Intensity-dependent Rabi model: can a converged truncation be trusted?

A doublet (σz = ±1, σ₊ = σ₋† = |↑⟩⟨↓|) couples to an untruncated oscillator a. In units of a's quantum,
H = a†a + 4σz + 0.45(a√(a†a) + √(a†a)a†)(σ₊ + σ₋).
Among the states that H connects to |0,↓⟩ (no quanta), the lowest level seems to settle when a few are kept. Is that plateau the sector's ground energy?

Bounds are rounded outwards (lower ones down, upper ones up). Gaps and percentages come from the printed numbers, and the percentage for the plateau is rounded up.

a√(a†a)σ₊ annihilates |0,↓⟩, and √(a†a)a†σ₊ and √(a†a)a†σ₋ alternately generate |0,↓⟩, |1,↑⟩, |2,↓⟩, |3,↑⟩, |4,↓⟩, …. In this chain d(n) = ⟨n|H|n⟩ and β(n) = ⟨n−1|H|n⟩², counting sites from 0.
|2j,↓⟩: d(2j) = 2j − 4, β(2j) = 0.2025(2j)².
|2j+1,↑⟩: d(2j+1) = (2j+1) + 4 = 2j + 5, β(2j+1) = 0.2025(2j+1)².
Thus d = −4, 5, −2, 7, 0, 9, 2, 11, … and β = 0, 0.2025, 0.81, 1.8225, 3.24, 5.0625, 7.29, 9.9225, ….

Cut after sites 1, 2, 3, 4, 6 and 8, the chain gives the upper bounds −4.02244402, −4.02348320, −4.02358027, −4.02358869, −4.02358980 and −4.02358981.

Further along, a flat wave of alternating sign has about this energy:
n | (d(n) + d(n+1))/2 | β(n+1) | β(n+2) | mean d minus both √β
2 | 2.5 | 1.8225 | 3.24 | −0.650
4 | 4.5 | 5.0625 | 7.29 | −0.450
10 | 10.5 | 24.5025 | 29.16 | 0.150
20 | 20.5 | 89.3025 | 98.01 | 1.15
40 | 40.5 | 340.4025 | 357.21 | 3.15
100 | 100.5 | 2065.7025 | 2106.81 | 9.15
200 | 200.5 | 8181.2025 | 8262.81 | 19.2
400 | 400.5 | 32562.2025 | 32724.81 | 39.2

For any weight q > 0, a link can lower the energy by at most qψ(n)² + (β/q)ψ(n−1)², by a completed square. So H ≥ diag R, with R(n) = d(n) − q(n) − β(n+1)/q(n+1) and q(0) = 0. The weights q(2j) = 0.625(2j) and q(2j+1) = 0.625(2j+1) give
R(2j) = 2j − 4 − 0.625(2j) − 0.324(2j+1) = 0.102j − 4.324,
R(2j+1) = 2j + 5 − 0.625(2j+1) − 0.324(2j+2) = 0.102j + 3.727.
So the lowest energy is E ≥ R(0) = −4.324.

Now keep up to 7 sites exact. For the tail, q(2j) = 0.45(2j) and q(2j+1) = 0.5(2j+1) give
R(2j) = 2j − 4 − 0.45(2j) − 0.405(2j+1) = 0.29j − 4.405,
R(2j+1) = 2j + 5 − 0.5(2j+1) − 0.45(2j+2) = 0.1j + 3.6.
Beyond site 6, R(n) ≥ R(8) = −3.245 ≥ x = −4.0236, so there the pivots of H − x, eliminated inwards by p(n) = d(n) − x − β(n+1)/p(n+1), are at least q(n). From q(7) = 3.5, rounding down:
p(6): 6.0236 − 9.9225/3.5 → 3.1886
p(5): 13.0236 − 7.29/3.1886 → 10.73733
p(4): 4.0236 − 5.0625/10.73733 → 3.55211
p(3): 11.0236 − 3.24/3.55211 → 10.11146
p(2): 2.0236 − 1.8225/10.11146 → 1.84335
p(1): 9.0236 − 0.81/1.84335 → 8.58418
p(0): 0.0236 − 0.2025/8.58418 → 0.00001
All are positive, so E ≥ −4.0236. Each row below is a separate certificate, whose pivots keep more digits than the worked ones. With S = d(0) − E ≈ 0.0236:
last site kept | lower (pivots) | upper (chain cut there) | gap/S | time
1 | −4.115 (tail) | −4.022 | 3.9 | 3 ms
2 | −4.0253 | −4.0234 | 0.081 | 3 ms
3 | −4.023602 | −4.023580 | 9.3e-4 | 3 ms
4 | −4.023599 | −4.023588 | 4.7e-4 | 3 ms
5 | −4.02358999 | −4.02358968 | 1.3e-5 | 2 ms
6 | −4.02358993 | −4.02358980 | 5.5e-6 | 3 ms
(tail): set by the least R further out.

So the plateau is the lowest level, to within 0.0006% of S. The last trial state peaks on site 0, |0,↓⟩, with ⟨a†a⟩ ≈ 0.00409 and ⟨σz⟩ ≈ −0.994 (uncertified). The first bound is short by 1273% of S.